Casimir bounds for Cu₆Ni₆ as a 12-site fragment of the face-centred cubic lattice

Sites 1, 4, 5, 6, 7, 9 are Cu²⁺ (s = 1/2); sites 2, 3, 8, 10, 11, 12 are Ni²⁺ (s = 1). H = Σ J Sᵢ·Sⱼ over 18 bonds (model values, cm⁻¹):
J = 60 on 4–8, 5–11
J = 20 on 1–3, 2–3, 6–8, 6–11, 7–8, 7–11, 8–11, 9–12, 10–12
J = −10 on 1–4, 4–5, 4–6, 4–7, 5–6, 5–7, 5–9
Bound E₀, the lowest of its 46,656 energies, by splitting H into solvable pieces.

Bounds are rounded outwards (lower ones down, upper ones up). Gaps, the slack and its shares come from the printed numbers.

If H is a sum of pieces, E₀ is at least the sum of their lowest eigenvalues. S(A) sums the spins on the sites A, so S(A)² = Σ s(s+1) + 2Σ Sᵢ·Sⱼ. Two such spins of sizes a and b, coupled to c (written a ⊗ b → c), have S(A)·S(B) = [c(c+1) − a(a+1) − b(b+1)]/2. Images are under the 4 symmetries generated by (6 7) and (1 9)(2 10)(3 12)(4 5)(8 11).

Minimizing each bond, E₀ ≥ −6×20×(1/2)×(1 + 1) − 7×10×(1/2)×(1/2) − 3×20×1×(1 + 1) − 2×60×(1/2)×(1 + 1) = −377.5. That would need S₈·S(4,6,7,11) = −3×1 − 2 = −5, below its minimum −3.5.

A star is a site with some of its neighbours. A linear program shares the couplings among stars:
  10 S₈·S(4,6,7,11) ≥ −10×1×(5/2 + 1) = −35; likewise S₁₁·S(5,6,7,8)
  10 S₈·S(4,6,7) ≥ −10×1×(3/2 + 1) = −25; likewise S₁₁·S(5,6,7)
  20 S₃·S(1,2) ≥ −20×1×(3/2 + 1) = −50; likewise S₁₂·S(9,10)
  −10 S₁·S₄ ≥ −10×(1/2)×(1/2) = −2.5; likewise S₅·S₉
  −10 S₄·S₅ ≥ −10×(1/2)×(1/2) = −2.5
  −10 S₄·S₆ ≥ −10×(1/2)×(1/2) = −2.5; likewise S₄·S₇, S₅·S₆ and S₅·S₇
  40 S₄·S₈ ≥ −40×(1/2)×(1 + 1) = −40; likewise S₅·S₁₁
Pairs in several pieces get their full J: 40 + 2×10 = 60 on 4–8; 2×10 = 20 on 6–8, 8–11 (and pairs equivalent by symmetry). So E₀ ≥ −2×35 − 2×25 − 2×50 − 2×2.5 − 2.5 − 4×2.5 − 2×40 = −317.5. No weights do better: ⟨Sᵢ·Sⱼ⟩ = −1 on 1–3, 4–8, 5–11, 8–11, 9–12; 0.25 on 1–4, 4–5, 4–6, 4–7, 5–6, 5–7, 5–9; −1.5 on 2–3, 10–12; −0.75 on 6–8, 6–11, 7–8, 7–11 obeys all such inequalities at this energy. But it makes S(6,8,11)² = 4.75 + 2×(−2×0.75 − 1) = −0.25, below its minimum 0.75.

Adding triangles:
  10 S₈·S(4,6,7) ≥ −10×1×(3/2 + 1) = −25; likewise S₁₁·S(5,6,7)
  20 S₃·S(1,2) ≥ −20×1×(3/2 + 1) = −50; likewise S₁₂·S(9,10)
  5 S(6,8,11)² ≥ 5×(1/2)×(3/2) = 3.75; likewise S(7,8,11)²
  −10 S₁·S₄ ≥ −10×(1/2)×(1/2) = −2.5; likewise S₅·S₉
  −10 S₄·S₅ ≥ −10×(1/2)×(1/2) = −2.5
  −10 S₄·S₆ ≥ −10×(1/2)×(1/2) = −2.5; likewise S₄·S₇, S₅·S₆ and S₅·S₇
  50 S₄·S₈ ≥ −50×(1/2)×(1 + 1) = −50; likewise S₅·S₁₁
Pairs in several pieces get their full J: 50 + 10 = 60 on 4–8; 2×10 = 20 on 6–8, 8–11 (and pairs equivalent by symmetry). Subtract the squares' s(s+1) terms, 20×2 + 10×0.75 = 47.5. So E₀ ≥ −2×25 − 2×50 + 2×3.75 − 2×2.5 − 2.5 − 4×2.5 − 2×50 − 47.5 = −307.5. Bicliques such as S(4,11)·S(5,6,7,8) gain nothing.

S(A)², S(B)² and S(A)·S(B) commute, so mixed pieces are solvable too, bonded or not:
  14 S(8,11)·S(4,5,6,7) + 10 S(8,11)² + 4 S(4,5,6,7)² is least at 2 ⊗ 2 → 0: 14×(−6) + 10×6 + 4×6 = 0
  −14 S₄·S(5,6,7,11) + 3 S(5,6,7,11)² is least at 1/2 ⊗ 1/2 → 1: −14×0.25 + 3×0.75 = −1.25 [2 images]
  −10 S(4,5)·S(6,7) + 5 S(4,5)² − 10 S(6,7)² is least at 1 ⊗ 1 → 2: −10×1 + 5×2 − 10×2 = −20
  10 S(1,2,3)² ≥ 10×(1/2)×(3/2) = 7.5; likewise S(9,10,12)²
  −20 S₁·S₂ ≥ −20×(1/2)×1 = −10; likewise S₉·S₁₀
  −10 S₁·S₄ ≥ −10×(1/2)×(1/2) = −2.5; likewise S₅·S₉
  40 S₄·S₈ ≥ −40×(1/2)×(1 + 1) = −40; likewise S₅·S₁₁
Pairs in several pieces get their full J: 20 − 20 = 0 on 1–2; 10 + 8 − 2×14 = −10 on 4–5; 8 + 6 − 10 − 14 = −10 on 4–6; 40 + 14 + 6 = 60 on 4–8; 14 − 14 = 0 on 4–11; 8 + 2×6 − 20 = 0 on 6–7; 14 + 6 = 20 on 6–8 (and pairs equivalent by symmetry). Subtract the squares' s(s+1) terms, 66×2 + 44×0.75 = 165. So E₀ ≥ −2×1.25 − 20 + 2×7.5 − 2×10 − 2×2.5 − 2×40 − 165 = −277.5.

Any state's mean energy bounds E₀ from above. A collinear state with 3, 8, 11, 12 down frustrates 8–11 and gives −2×30 − 2×20 − 6×10 − 7×2.5 + 20 = −157.5. In a coupled state Sᵢ acts as gᵢS(A) (projection theorem), with g = 1 at first. Joining A to B adds the energy K times the product S(A)·S(B), where K = Σ J gᵢgⱼ over the bonds between them:
  Align S(1,2) to 3/2: g = 1/3 for s = 1/2 and 2/3 for s = 1.
  Align S(6,7) to 1: g = 1/2.
  Align S(9,10) to 3/2: g = 1/3 for s = 1/2 and 2/3 for s = 1.
  S₅ with S₁₁, 1/2 ⊗ 1 → 1/2: product (0.75 − 0.75 − 2)/2 = −1, K = 60, energy −60; g scales by (0.75 − 1)/0.75 = −1/3 and 4/3.
  S(5,11) with S(6,7), 1/2 ⊗ 1 → 1/2: product (0.75 − 0.75 − 2)/2 = −1, K = −2×10×(−1/3)×(1/2) + 2×20×(1/2)×(4/3) = 30, energy −30; g scales by (0.75 − 1)/0.75 = −1/3 and 4/3.
  S(9,10) with S₁₂, 3/2 ⊗ 1 → 1/2: product (0.75 − 3.75 − 2)/2 = −2.5, K = 20×(1/3) + 20×(2/3) = 20, energy −50; g scales by (3.75 − 2.5)/0.75 = 5/3 and −2/3.
  S₃ with S(9,10,12), 1 ⊗ 1/2 → 3/2: product (3.75 − 2 − 0.75)/2 = 0.5, K = 0, energy 0; g scales by (2 + 0.5)/3.75 = 2/3 and 1/3.
  S₄ with S(5,6,7,11), 1/2 ⊗ 1/2 → 1: product (2 − 0.75 − 0.75)/2 = 0.25, K = −10×(1/9) − 2×10×(2/3) = −130/9, energy −65/18; g scales by 1/2 and 1/2.
  S(1,2) with S(3,9,10,12), 3/2 ⊗ 3/2 → 0: product (0 − 3.75 − 3.75)/2 = −3.75, K = 20×(1/3)×(2/3) + 20×(2/3)×(2/3) = 40/3, energy −50.
  S(4,5,6,7,11) with S₈, 1 ⊗ 1 → 0: product (0 − 2 − 2)/2 = −2, K = 60×(1/2) + 2×20×(1/3) + 20×(−2/9) = 350/9, energy −700/9.
So E₀ ≤ −60 − 30 − 2×50 − 65/18 − 700/9 = −4885/18, with S = 0.

method | certified E₀ | relative gap to −272.07
18 bonds | ≥ −377.50 | 39%
+ 100 stars | ≥ −317.50 | 17%
+ 8 triangles | ≥ −307.50 | 13%
+ 30 bicliques | ≥ −307.50 | 13%
12 pieces as above | ≥ −277.50 | 2.0%
SDP, ⟨O†O⟩ ≥ 0 for O linear in the spins (31 moments, <0.1 s) | ≥ −387.61 | 42%
SDP, O quadratic (738 moments, 0.7 s) | ≥ −272.32 | 0.092%
collinear | ≤ −157.50 | 42%
coupled | ≤ −271.38 | 0.25%
matrix-product state (36 multiplets kept, S = 1, 0.9 s) | ≤ −272.07 | 0

Uncertified ⟨Sᵢ·Sⱼ⟩, averaged over images, in the matrix-product state (coupled state in brackets): −0.828 (−0.833) on 1–3, 0.045 (0.000) on 1–4, −1.670 (−1.667) on 2–3, 0.035 (0.028) on 4–5, 0.179 (0.167) on 4–6, −0.996 (−1.000) on 4–8, −0.677 (−0.667) on 6–8, 0.497 (0.444) on 8–11. The last split's slack, −272.07 + 277.5 = 5.43, divides among its pieces by how far their means in that state (from unrounded correlations) exceed their minima:
piece | mean | minimum | share with images
−10 S₁·S₄ | −0.45 | −2.5 | 76%
−10 S(4,5)·S(6,7) + 5 S(4,5)² − 10 S(6,7)² | −19.30 | −20 | 13%
40 S₄·S₈ | −39.84 | −40 | 6%
14 S(8,11)·S(4,5,6,7) + 10 S(8,11)² + 4 S(4,5,6,7)² | 0.11 | 0 | 2%
−14 S₄·S(5,6,7,11) + 3 S(5,6,7,11)² | −1.198 | −1.25 | 2%
−20 S₁·S₂ | −9.972 | −10 | 1%
10 S(1,2,3)² | 7.518 | 7.5 | 1%
Rounding makes the shares total 101%.